Bosons with pair hopping on the diamond chain at filling 1/2

Each site of the infinite diamond chain (each hub A is linked to the next through two B sites, which share a rung) holds any number of bosons, n = b†b. An A site (1/3 of all) has 4 side bonds, and a B site has 2 side bonds and 1 rung bond.
H = −Σ_side K_ij − 2 Σ_rung K_ij + Σ u_i, with K_ij = b_i†b_j + (1/3)b_i†²b_j² + h.c. and u = 4n(n − 1).
Bound e, the lowest energy per site at mean density ⟨n⟩ = 1/2.

Bounds and percentage ranges are rounded outwards (lower ends down, upper ends up). Gaps and other percentages come from the printed numbers.

Anderson's bound writes H as a sum of overlapping cluster Hamiltonians h, each at least its lowest level. A chemical potential handles the density: replacing u by v = u + 2n shifts e by 1. Each h conserves N = Σ n, so small N can be diagonalized (levels at or near the minimum are rounded down, to certified floors). For the tail of large N, h is bounded by a sum of one-site floors, since K_ij ≤ κ_i + κ_j with κ = (2/3)n + (1/3)n².
A side bond, from A to B, has h = −K₁₂ + ¼v₁ + ¼v₂. On |0, 2⟩, |1, 1⟩, |2, 0⟩ it is [3, −√2, −2/3; −√2, 1, −√2; −2/3, −√2, 3]. For N = 0…2 the lowest levels are 0, −0.5001, −0.442. For whole n the floor is (2/3)n² − (7/6)n ≥ 0.7n − 1.2 on A and (2/3)n² − (7/6)n ≥ 0.7n − 1.2 on B, so h ≥ 0.7N − 2.4, which is at least −0.3 from N = 3 on.
A rung bond has h = −2K₁₂ + ½(v₁ + v₂). On |1, 1⟩, |2, 0⟩ (symmetrized) it is [2, −4; −4, 14/3]. For N = 0…2 the lowest levels are 0, −1.0001, −0.883. For whole n the floor is (4/3)n² − (7/3)n ≥ 2n − 10/3 on each end, so h ≥ 2N − 20/3, which is at least −0.6667 from N = 3 on.
So e ≥ −1 + 4/3 × (−0.5001) + 1/3 × (−1.0001) ≥ −2.001.

For the star of bonds around an A site, let h be 0.88u + 1.87n at the centre, plus the mean of 0.88u + 1.64n − 3.12K over its 4 side neighbours. For N = 0…7 the lowest levels are 0, −0.582, −0.842, −0.8479, −0.585, 0.013, 0.998, 2.329. For whole n the floor is 2.48n² − 3.73n ≥ 0.9n − 2.15 on the centre and 0.62n² − 0.99n ≥ 0.9n − 1.3 on each of 4 tips, so h ≥ 0.9N − 7.35, which is at least −0.15 from N = 8 on.
For the star of bonds around a B site, let h be 0.36u + 1.04n at the centre, plus the mean of 0.06u + 0.385n − 0.44K over its 2 side neighbours, plus 0.2u + 0.78n − K for its rung neighbour. For N = 0…4 the lowest levels are 0, −0.2103, −0.204, −0.113, 0.064, and none is below 0.330 from there to N = 8. For whole n the floor is 0.96n² − 1.36n ≥ 0.3n − 0.7 on the centre, (7/150)n² − (89/1200)n ≥ 0.3n − 0.75 on each of 2 tips and (7/15)n² − (103/150)n ≥ 0.3n − 0.52 on one tip, so h ≥ 0.3N − 2.72, which is at least −0.02 from N = 9 on.
The stars add up to H with u replaced by u + 2.64n, so e ≥ −1.32 + 1/3 × (−0.8479) + 2/3 × (−0.2103) ≥ −1.743.

Trial states bound e from above. The best Gutzwiller product of one-site states that was found has probabilities P(0), P(1), … ≈ 0.551, 0.400, 0.046, 0.003, <0.001, … with |⟨b⟩| = 0.68 on A, and 0.551, 0.400, 0.046, 0.003, <0.001, … with |⟨b⟩| = 0.68 on B. From its unrounded amplitudes, on-site energy 0.437 and hopping −1.988 give e ≤ −1.551. Products of clusters of 2 and 1 sites, holding all the rung bonds, give −1.573. Matrix-product states of bond dimension 2, 4, 8 and 12 give −1.636, −1.649, −1.650 and −1.650.

In the table, a cluster's bonds first have equal weights within a class, each with its share of its ends. Then each u, n and bond gets its own weight. The chemical potential is optimized for every entry. Sectors up to the listed N (lower for a row's smaller clusters) are certified one by one, on symmetric states, which hold the lowest level by Perron–Frobenius. A double star is a bond and every bond that touches it. A star's rim is the bonds among its tips. 'With all neighbours' adds every adjacent site, and all bonds among them. A ball of radius 2 has the sites within two steps of one, and their bonds. An asterisk means that the tail's floor is reached, so a higher N could do better. Gaps from the reweighted bounds to −1.650 are relative to T = 1.96, the size of the hopping energy in the matrix-product state.
clusters | sites | N ≤ | states in the largest sector | e ≥ (equal) | e ≥ (reweighted) | gap | seconds
bonds | 2, 2 | 24 | 25 | −2.001 | −2.001 | 18% | 0.1
triangles | 3 | 5 | 12 | −1.778 | −1.778 | 6.5% | 0.03
two triangles on one bond | 4 | 6 | 30 | −1.765 | −1.765 | 5.9% | 0.04
stars | 5, 4 | 9 | 95 | −1.746 | −1.738 | 4.5% | 0.3
stars with their rims | 5, 4 | 8 | 92 | −1.739 | −1.712 | 3.2% | 0.1
double stars | 6, 4 | 11 | 2576 | −1.735 | −1.707 | 2.9% | 1
triangles with all neighbours | 6 | 9 | 728 | −1.716 | −1.706* | 2.9% | 0.4
bonds with all neighbours | 6, 4 | 9 | 728 | −1.736 | −1.706* | 2.9% | 0.5
balls of radius 2 | 7, 8 | 14 | 12376 | −1.695 | −1.683 | 1.7% | 4

Once averaged over the lattice's symmetries, a state has the same ⟨n⟩, ⟨u⟩ and ⟨K⟩ throughout each class, and reweighting exploits that. The optimum of the equally weighted balls of radius 2 has these uncertified averages:
part | averages | its best share of the class's u or K
α: 1 A site of degree 4 | ⟨n⟩ = 0.48, ⟨u⟩ = 0.302 | 0.17
β: 4 B sites of degree 3 | ⟨n⟩ = 0.51, ⟨u⟩ = 0.305 | 0.23
γ: 2 A sites of degree 2 | ⟨n⟩ = 0.51, ⟨u⟩ = 0.286 | 0.04
4 side bonds α–β | ⟨K⟩ = 0.96 | 0.16
2 rung bonds β–β | ⟨K⟩ = 1.03 | 0.24
4 side bonds β–γ | ⟨K⟩ = 1.02 | 0.05
δ: 2 B sites of degree 3 | ⟨n⟩ = 0.49, ⟨u⟩ = 0.278 | 0.60
ε: 2 A sites of degree 4 | ⟨n⟩ = 0.48, ⟨u⟩ = 0.287 | 0.79
ζ: 4 B sites of degree 2 | ⟨n⟩ = 0.52, ⟨u⟩ = 0.261 | 0.17
4 side bonds δ–ε | ⟨K⟩ = 0.94 | 0.51
1 rung bond δ–δ | ⟨K⟩ = 0.98 | 0.66
4 side bonds ε–ζ | ⟨K⟩ = 0.97 | 0.28
2 rung bonds ζ–ζ | ⟨K⟩ = 1.05 | 0.10
After reweighting, ⟨u⟩ = 0.308 on A sites, ⟨u⟩ = 0.293 on B sites, ⟨K⟩ = 0.97 on side bonds and ⟨K⟩ = 1.02 on rung bonds. Leaving the weights of n, of u or of the bonds unoptimized gives −1.690, −1.693 or −1.693. With all weights free, also making equivalent sites agree on every P(n) up to n = 4 adds nothing visible. Thus −1.683 ≤ e ≤ −1.650, and the Gutzwiller bound is too high by 5.0% to 6.8% of T.

With the hopping scaled by s, using reweighted triangles with all neighbours:
s | e ≥ | Gutzwiller e ≤ | its largest |⟨b⟩|
1/4 | −0.351 | −0.284 | 0.57
1/2 | −0.763 | −0.644 | 0.62
3/4 | −1.220 | −1.072 | 0.66
5/4 | −2.212 | −2.062 | 0.69
As e is concave in s, the true hopping energy at s = 1 is at least (−2.212 + 1.65)/0.25 = −2.248 and at most (−1.65 + 0.763)/0.5 = −1.774.